Three proposed lower bounds for masses 9, 1 and ∞ and charges −1, −1 and 3

In the 3D continuum (ħ = 1), three particles with masses 9, 1 and ∞ and charges −1, −1 and 3 have
H = p₁²/18 + p₂²/2 + 1/r₁₂ − 3/r₁₃ − 3/r₂₃.
E is the bottom of the spectrum, with particle 3 fixed.
Test these claims.
(a) Particle 1 has at least −81/2, and screens particle 2's attraction from 3 to 2, so E ≥ −81/2 − 1·2²/2.
(b) The state exp(−27r₁₃ − 3r₂₃) minimizes the rest of H, and any change to it costs energy, so adding its repulsion gives E ≥ −45 + 2.943.
(c) 1/r₁₂ ≥ 1/(r₁₃ + r₂₃) ≥ (1/r₁₃ + 1/r₂₃)/4 lowers both attractions by 1/4, so E ≥ −9·(11/4)²/2 − (11/4)²/2.

Final and intermediate bounds are rounded outwards (lower ones down, upper ones up), with their coefficients rounded in the safe direction. The gap comes from the printed bounds.

1. A trial state. Any state's mean energy bounds E from above. Put r₁₂ = x + y, r₁₃ = x + z, r₂₃ = y + z, with volume r₁₂r₁₃r₂₃ dx dy dz. For the weight exp(−αx − βy − γz), let Π = αβγ. In units of 1/Π³, the overlap (the integral of 1) is 2(α + β + γ)(αβ + αγ + βγ) − 4Π, and the integral of 1/r₁₂ is 2α²β² + (α + β + γ)Π. By parts, ψ = e^(−F) has ⟨p²⟩ = ⟨∇²F⟩/2. Take ψ = exp(−13r₁₃/2 − r₂₃/2).
ψ² has (α, β, γ) = (13, 1, 14), Π = 182 and overlap 2·28·209 − 4·182 = 10976. 1/r₁₂ gives 2·13² + 5096 = 5434, 1/r₁₃ gives 2·182² + 5096 = 71344 and 1/r₂₃ gives 2·14² + 5096 = 5488.
Then p₁² gives (13/2)·71344 = 463736 and p₂² gives (1/2)·5488 = 2744. The kinetic energy is (1/18)·463736 + (1/2)·2744 = 244216/9 and the net attraction is −5434 + 3·71344 + 3·5488 = 225062.
Multiplying the exponents by λ gives ⟨H⟩ ≤ 2.47223λ² − 20.5049λ. At λ ≈ 4.147, E ≤ −20.5049²/(4·2.47223) ≤ −42.517.

2. A bound that holds. Without 1/r₁₂ the ground state is exp(−27r₁₃ − 3r₂₃), at −81/2 − 9/2 = −45, and the next level is 27/8 higher. The bare ground state has ⟨r₁₂⟩ = 3/54 + 3/6 − (3·27² + 7·27·3 + 3·3²)/(2·30³) ≤ 0.5041, so by Cauchy–Schwarz 1/r₁₂ is at least 1/0.5041 times its projector. That lifts this one state and leaves the next level where it is.
E ≥ −45 + min(1/0.5041, 27/8) ≥ −43.017.

3. The claims.
(a) comes to −42.5, and is false: the trial state lies at least 0.017 below it. By Newton's theorem 1/r₂₃ is the most that a spherical cloud can repel, so this is an upper bound.
(b) comes to −42.057, and is false: the trial state lies at least 0.46 below it. A small change costs only at second order, and lowers the repulsion at first order. First-order perturbation theory is an upper bound.
(c) comes to −37.813 (rounded down), and is false: the trial state lies at least 4.704 below it. The second inequality is reversed: at the radii 1/27 and 2/3 its sides are 1.42 and 7.13.

Result: −43.017 ≤ E ≤ −42.517. The gap is 1.2% of the trial state's total binding, 42.517.